The anatomy of a DQG certificate for methyl hydroperoxide (CH₃OOH), (6e, 6o)

The model geometry is Cs, with these bond lengths in Å: C–O1 1.40; O1–O2 1.43; C–H1, C–H2 1.09; C–H3 1.09; O2–H4 0.97. Angles: O2–O1–C 109°, H3–C–O1 104°, H1–C–O1 111°, H4–O2–O1 102°. Dihedrals: H1–C–O1–O2 61°, O2–O1–C–H3 180°, H4–O2–O1–C 180°. H is the Coulomb Hamiltonian of 6 electrons in the 6 natural orbitals of a ¹A′ CASSCF/cc-pVDZ solution, with 10 inner orbitals (7 a′, 3 a″) kept full. This finite model is defined by its integrals in double precision, and its lower bounds say nothing about the continuum.

Orbitals (Cs labels; main atomic weights):
1 (a′): σ(C–H3); C 2p 39%, H3 1s 38%
2 (a′): σ(C–O1); O1 2p 54%, C 2p 33%
3 (a′): σ(O1–O2); O2 2p 50%, O1 2p 47%
4 (a′): σ*(O1–O2); O2 2p 43%, O1 2p 42%
5 (a′): σ*(C–O1); C 2p 40%, O1 2p 26%
6 (a′): σ*(C–H3); H3 1s 53%, C 2p 34%

The determinant Φ with occupations |222000⟩ lies at −189.8126 hartree. E is H's lowest singlet eigenvalue, in millihartree (mEh) from there, and −E will be called the correlation energy. Which spin and symmetry blocks of the D, Q and G conditions carry the lower bound, and which squares hold its slack?

Energy bounds are rounded outwards (lower ones down, upper ones up). The gaps and percentages that follow come from the printed numbers, except the channels' shares in Φ and Ψ, which are rounded to add up to 100%.

⟨H⟩ is linear in the one- and two-electron density matrices (the moments), so its minimum under conditions that every state obeys is a lower bound, here certified in interval arithmetic. The minimizing moments are called the optimum. With annihilators a, occupations n = a†a and their total N, ⟨B†B⟩ ≥ 0 for any linear combination B of monomials aa (D), a†a† (Q) or a†a (G). For aaa (T1) or a†aa (T2), the three-electron terms cancel in ⟨B†B + BB†⟩ ≥ 0. T2′ is ⟨B†B + CC†⟩ ≥ 0, where C is of type a†aa and B adds single annihilators to it. The moments are spin-invariant, and obey the sum rules ⟨X(N − 6)⟩ = ⟨XS_z⟩ = 0 for X = 1 or a†a. So the 6 electrons form 6 singlet and 9 triplet pairs, as do the 6 holes. The singlet operators are P(p,q) = (a_p↑a_q↓ + a_q↑a_p↓)/√2, P(p,p) = a_p↑a_p↓ and C(p,q) = (a†_p↑a_q↑ + a†_p↓a_q↓)/√2, and the triplets are represented by R(p,q) = a_p↑a_q↑ and M(p,q) = a†_p↑a_q↓. Each condition thus splits into a singlet and a triplet channel, which are matrices with a row for each operator.

Full CI (175 ¹A′ functions) gives a state Ψ with the leading weights |222000⟩ 0.948, |220200⟩ 0.029, |202020⟩ 0.0070, |022002⟩ 0.0058, |211110⟩ 0.0034, |112002⟩ 0.0017 and occupations 1.982, 1.976, 1.937, 0.064, 0.024, 0.018. Ψ proves E ≤ −90.6300 and is numerically exact, so a lower bound's gap to that is its own slack. DQG gives E ≥ −95.36 in 0.2 s, a gap of 4.73 mEh, or 5.2% of the correlation energy.

The multipliers found write H − L = Σ w B†B, with L the bound and w ≥ 0 in mEh, up to the sum rules and the spin average. So in Φ the squares add up to −L = 95.36 mEh. These are the largest, with the leading terms of each normalized B (all such details are uncertified).
block | terms of B that annihilate Φ | its other terms | w | ⟨B†B⟩ in Φ | product
G singlet A′ | 0.67 C(2,5) + 0.38 C(6,6) − 0.22 C(1,2) + … | 0.32 C(1,1) − 0.16 C(2,2) − 0.15 C(3,3) + 0.08 C(5,2) + 0.08 C(4,3) + … | 1645 | 0.014 | 23.0
G singlet A′ | 0.62 C(3,4) − 0.39 C(1,6) + 0.35 C(4,4) + … | 0.36 C(3,3) − 0.20 C(2,2) − 0.16 C(1,1) + 0.12 C(4,3) + … | 1093 | 0.016 | 17.5
G singlet A′ | 0.77 C(1,6) − 0.30 C(2,6) + 0.30 C(3,4) + … | −0.17 C(1,1) + 0.16 C(3,3) + 0.08 C(6,1) + 0.06 C(5,2) + 0.06 C(4,3) + … | 1003 | 0.014 | 14.0
G triplet A′ | 0.72 M(2,5) + 0.29 M(1,6) − 0.28 M(5,5) + … | −0.08 M(5,2) − 0.04 M(6,1) − 0.03 M(4,3) − 0.03 M(5,1) + 0.02 M(6,2) + … | 748 | 0.011 | 8.23
That is 66% of the sum.

In Ψ they add up to the gap, and the bound would be exact if every B annihilated Ψ. These are the largest there.
block | terms of B that annihilate Φ | its other terms | w | ⟨B†B⟩ in Ψ | product
G singlet A′ | 0.67 C(2,5) + 0.38 C(6,6) − 0.22 C(1,2) + … | 0.32 C(1,1) − 0.16 C(2,2) − 0.15 C(3,3) + 0.08 C(5,2) + 0.08 C(4,3) + … | 1645 | 0.00036 | 0.592
G singlet A′ | 0.53 C(2,3) − 0.38 C(1,5) + 0.31 C(5,4) + … | −0.12 C(3,3) + 0.08 C(1,1) + 0.05 C(2,2) + … | 111 | 0.0037 | 0.411
G singlet A′ | 0.39 C(5,5) + 0.34 C(1,2) + 0.32 C(3,4) + … | 0.38 C(2,2) − 0.21 C(3,3) − 0.17 C(1,1) + 0.08 C(4,3) + … | 487 | 0.00083 | 0.404
G singlet A′ | 0.62 C(3,4) − 0.39 C(1,6) + 0.35 C(4,4) + … | 0.36 C(3,3) − 0.20 C(2,2) − 0.16 C(1,1) + 0.12 C(4,3) + … | 1093 | 0.00036 | 0.393
That is 38% of the sum.

Each channel's share of those two sums, over all its squares before rounding, and the bound without it:
channel | rows | in Φ | in Ψ | E ≥ without it | factor on the gap
D singlet | 21 | 6% | 5% | −96.97 | ×1.34
D triplet | 15 | < 1% | 6% | −95.45 | ×1.02
Q singlet | 21 | 6% | 4% | −96.83 | ×1.31
Q triplet | 15 | < 1% | 3% | −95.38 | ×1.00
G singlet | 36 | 65% | 63% | −235.6 | ×30.6
G triplet | 36 | 23% | 19% | −100.99 | ×2.19

Without the G singlet, the optimum violates G, for example on orbitals 2 [σ(C–O1)], 3 [σ(O1–O2)], 4 [σ*(O1–O2)] and 5 [σ*(C–O1)]. Take B₁ = a†₄↑a₃↑, B₂ = a†₃↓a₄↓ and B₃ = a†₂↑a₅↑.
rounded mean of | Ψ | optimum
B₁†B₁ = n₃↑(1−n₄↑) = n₃↑ − n₃↑n₄↑ | 0.968 | 0.944
B₂†B₂ = (1−n₃↓)n₄↓ = n₄↓ − n₃↓n₄↓ | 0.031 | 0.055
B₃†B₃ = (1−n₂↑)n₅↑ = n₅↑ − n₂↑n₅↑ | 0.010 | 0.047
B₁†B₂ = a†₃↑a₄↑a†₃↓a₄↓ = a†₃↑a†₃↓a₄↓a₄↑ | −0.168 | −0.225
B₁†B₃ = a†₃↑a₄↑a†₂↑a₅↑ = −a†₂↑a†₃↑a₅↑a₄↑ | −0.021 | −0.206
B₂†B₃ = a†₄↓a₃↓a†₂↑a₅↑ = −a†₂↑a†₄↓a₅↑a₃↓ | 0.005 | 0.001
For B = B₁ + 2B₂ + 2B₃, the last column gives ⟨B†B⟩ = 0.944 + 4×0.055 + 4×0.047 − 4×0.225 − 4×0.206 + 8×0.001 = −0.364, against 0.416 in Ψ.

Without the G triplet, the optimum violates G, for example on orbitals 2 [σ(C–O1)] and 5 [σ*(C–O1)]. Take B₁ = a†₂↑a₂↓ and B₂ = a†₅↑a₅↓.
rounded mean of | Ψ | optimum
B₁†B₁ = (1−n₂↑)n₂↓ = n₂↓ − n₂↑n₂↓ | 0.0036 | 0.0011
B₂†B₂ = (1−n₅↑)n₅↓ = n₅↓ − n₅↑n₅↓ | 0.0028 | 0.0006
B₁†B₂ = a†₂↓a₂↑a†₅↑a₅↓ = a†₂↓a†₅↑a₅↓a₂↑ | −0.0016 | −0.0029
In the last column the cross term's size exceeds the Cauchy–Schwarz limit √(0.0011×0.0006) = 0.0008. For B = B₁ + B₂, ⟨B†B⟩ = 0.0011 + 0.0006 − 2×0.0029 = −0.0041, against 0.0032 in Ψ.

Without the D singlet, the optimum violates D, for example on orbitals 3 [σ(O1–O2)], 4 [σ*(O1–O2)] and 5 [σ*(C–O1)]. Take B₁ = a₃↓a₃↑, B₂ = a₄↓a₄↑ and B₃ = a₅↓a₅↑.
rounded mean of | Ψ | optimum
B₁†B₁ = n₃↑n₃↓ | 0.966 | 0.966
B₂†B₂ = n₄↑n₄↓ | 0.030 | 0.031
B₃†B₃ = n₅↑n₅↓ | 0.009 | 0.010
B₁†B₂ = a†₃↑a†₃↓a₄↓a₄↑ | −0.168 | −0.173
B₁†B₃ = a†₃↑a†₃↓a₅↓a₅↑ | −0.004 | −0.029
B₂†B₃ = a†₄↑a†₄↓a₅↓a₅↑ | 0.002 | −0.009
For B = B₁ + 4B₂ + 3B₃, the last column gives ⟨B†B⟩ = 0.966 + 16×0.031 + 9×0.010 − 8×0.173 − 6×0.029 − 24×0.009 = −0.222, against 0.207 in Ψ.

Without the Q singlet, the optimum violates Q, for example on orbitals 2 [σ(C–O1)], 3 [σ(O1–O2)] and 4 [σ*(O1–O2)]. Take B₁ = a†₄↑a†₄↓, B₂ = a†₃↑a†₃↓ and B₃ = a†₂↑a†₂↓.
rounded mean of | Ψ | optimum
B₁†B₁ = (1−n₄↑)(1−n₄↓) = 1 − n₄↑ − n₄↓ + n₄↑n₄↓ | 0.966 | 0.966
B₂†B₂ = (1−n₃↑)(1−n₃↓) = 1 − n₃↑ − n₃↓ + n₃↑n₃↓ | 0.029 | 0.031
B₃†B₃ = (1−n₂↑)(1−n₂↓) = 1 − n₂↑ − n₂↓ + n₂↑n₂↓ | 0.009 | 0.009
B₁†B₂ = a₄↓a₄↑a†₃↑a†₃↓ = a†₃↑a†₃↓a₄↓a₄↑ | −0.168 | −0.173
B₁†B₃ = a₄↓a₄↑a†₂↑a†₂↓ = a†₂↑a†₂↓a₄↓a₄↑ | −0.012 | −0.040
B₂†B₃ = a₃↓a₃↑a†₂↑a†₂↓ = a†₂↑a†₂↓a₃↓a₃↑ | 0.002 | −0.006
For B = B₁ + 4B₂ + 3B₃, the last column gives ⟨B†B⟩ = 0.966 + 16×0.031 + 9×0.009 − 8×0.173 − 6×0.040 − 24×0.006 = −0.225, against 0.143 in Ψ.

Adding three-index channels to DQG, one at a time:
added | rows | E ≥ | gap closed | seconds
T1 doublet | 70 | −91.607 | 79% | 0.5
T1 quartet | 20 | −94.93 | 9.1% | 0.4
T2′ doublet | 222 | −90.7541 | 97% | 2.3
T2′ quartet | 90 | −91.737 | 77% | 0.5
all four | 402 | −90.7534 | 97% | 2.6